Rydberg blockade on a line of 14, at detuning Δ = 2

14 atoms are numbered along a line, and neighbours are blockaded. No such pair may be doubly excited. In units of half the Rabi frequency, H = −Σ σˣᵢ − Δk on the allowed configurations, where k counts excited atoms and Δ = 2. Bound the lowest energy E₀.

Bounds, including those on Hψ/ψ, ⟨k⟩ and the cliques' levels, are rounded outwards (lower ones down, upper ones up). Widths come from the printed bounds.

Keeping the blockade only inside the cliques {1,2}, {3,4}, {5,6}, {7,8}, {9,10}, {11,12}, {13,14} enlarges the space, which can only lower the energy. Each clique is then a superatom whose drive grows as √size, with lowest level −(2 + √(4 + 4×2))/2 > −2.733, so E₀ ≥ −7×2.733 = −19.131.

Off-diagonal elements are ≤ 0, so E₀ ≥ min Hψ/ψ for any ψ > 0 (Barta). The N(k) configurations with k excitations leave at most F(k) atoms free to be excited. Take ψ = 1.36ᵏ. Then Hψ/ψ (last column) is lowest for an excited set that leaves the most free:
k | N | such a set | its free atoms | F | −k/1.36 − 2k − 1.36F ≥
0 | 1 | {} | {1…14} | 14 | −19.04
1 | 14 | {1} | {3…14} | 12 | −19.06
2 | 78 | {1,3} | {5…14} | 10 | −19.08
3 | 220 | {1,3,5} | {7…14} | 8 | −19.09
4 | 330 | {1,3,5,7} | {9…14} | 6 | −19.11
5 | 252 | {1,3,5,7,9} | {11,12,13,14} | 4 | −19.12
6 | 84 | {1,3,5,7,9,11} | {13,14} | 2 | −19.14
7 | 8 | {1,3,5,7,9,11,13} | {} | 0 | −19.15
So this ψ gives E₀ ≥ −19.15. From above, ψ = 1.8ᵏ weights the rows by N×3.24ᵏ ≈ 1, 45.4, 819, 7483, 36,366, 89,976, 97,174, 29,985. The unrounded weights give ⟨k⟩ ≥ 5.394, so E₀ ≤ −(2 + 2/1.8)⟨k⟩ ≤ −16.78.

Now let ψ be any function of k. Barta gives E₀ ≥ −19.13 if every ratio r(k) = ψ(k+1)/ψ(k) has F(k)r(k) ≤ 19.13 − 2k − k/r(k−1). Rounding each down:
  r(0) = 19.13/14 → 1.366
  r(1) = (19.13 − 2 − 1/1.366)/12 → 1.366
  r(2) = (19.13 − 4 − 2/1.366)/10 → 1.366
  r(3) = (19.13 − 6 − 3/1.366)/8 → 1.366
  r(4) = (19.13 − 8 − 4/1.366)/6 → 1.366
  r(5) = (19.13 − 10 − 5/1.366)/4 → 1.367
  r(6) = (19.13 − 12 − 6/1.367)/2 → 1.37
and finally 19.13 − 14 − 7/1.37 ≈ 0.021 ≥ 0. This is a tridiagonal eigenproblem with squared off-diagonals (k+1)F(k) = 14, 24, 30, 32, 30, 24, 14. Rayleigh's upper bound replaces F(k) by its mean (k+1)N(k+1)/N(k), giving 14, 2²×78/14 ≈ 22.3, 3²×220/78 ≈ 25.4, 4²×330/220 ≈ 24.0, 5²×252/330 ≈ 19.1, 6²×84/252 ≈ 12.0, 7²×8/84 ≈ 4.67.

Barta's and Rayleigh's bounds, each optimized separately, with parameters counted after symmetry and widths relative to the 3.62 that driving provably gains below −14:
  ψ(k), from the two tridiagonal eigenvalues (7 parameters): [−19.1244, −16.8603], 63%
  a factor per excited atom (7 parameters): [−19.1244, −17.4862], 45%
  × a function of k (13 parameters): [−18.8793, −17.4894], 38%
  × a factor per free atom (19 parameters, 0.1 s): [−17.9755, −17.5815], 11%
  eigenvector (all 987 configurations): [−17.6201, −17.6200]

Eigenvectors also give E₀ ≥ −16.2176 at Δ = 1.75 and −19.0733 at 2.25. By concavity in Δ, the ground state's ⟨k⟩ lies between 4(17.62 − 16.2176) = 5.6096 and 4(19.0733 − 17.62) = 5.8132.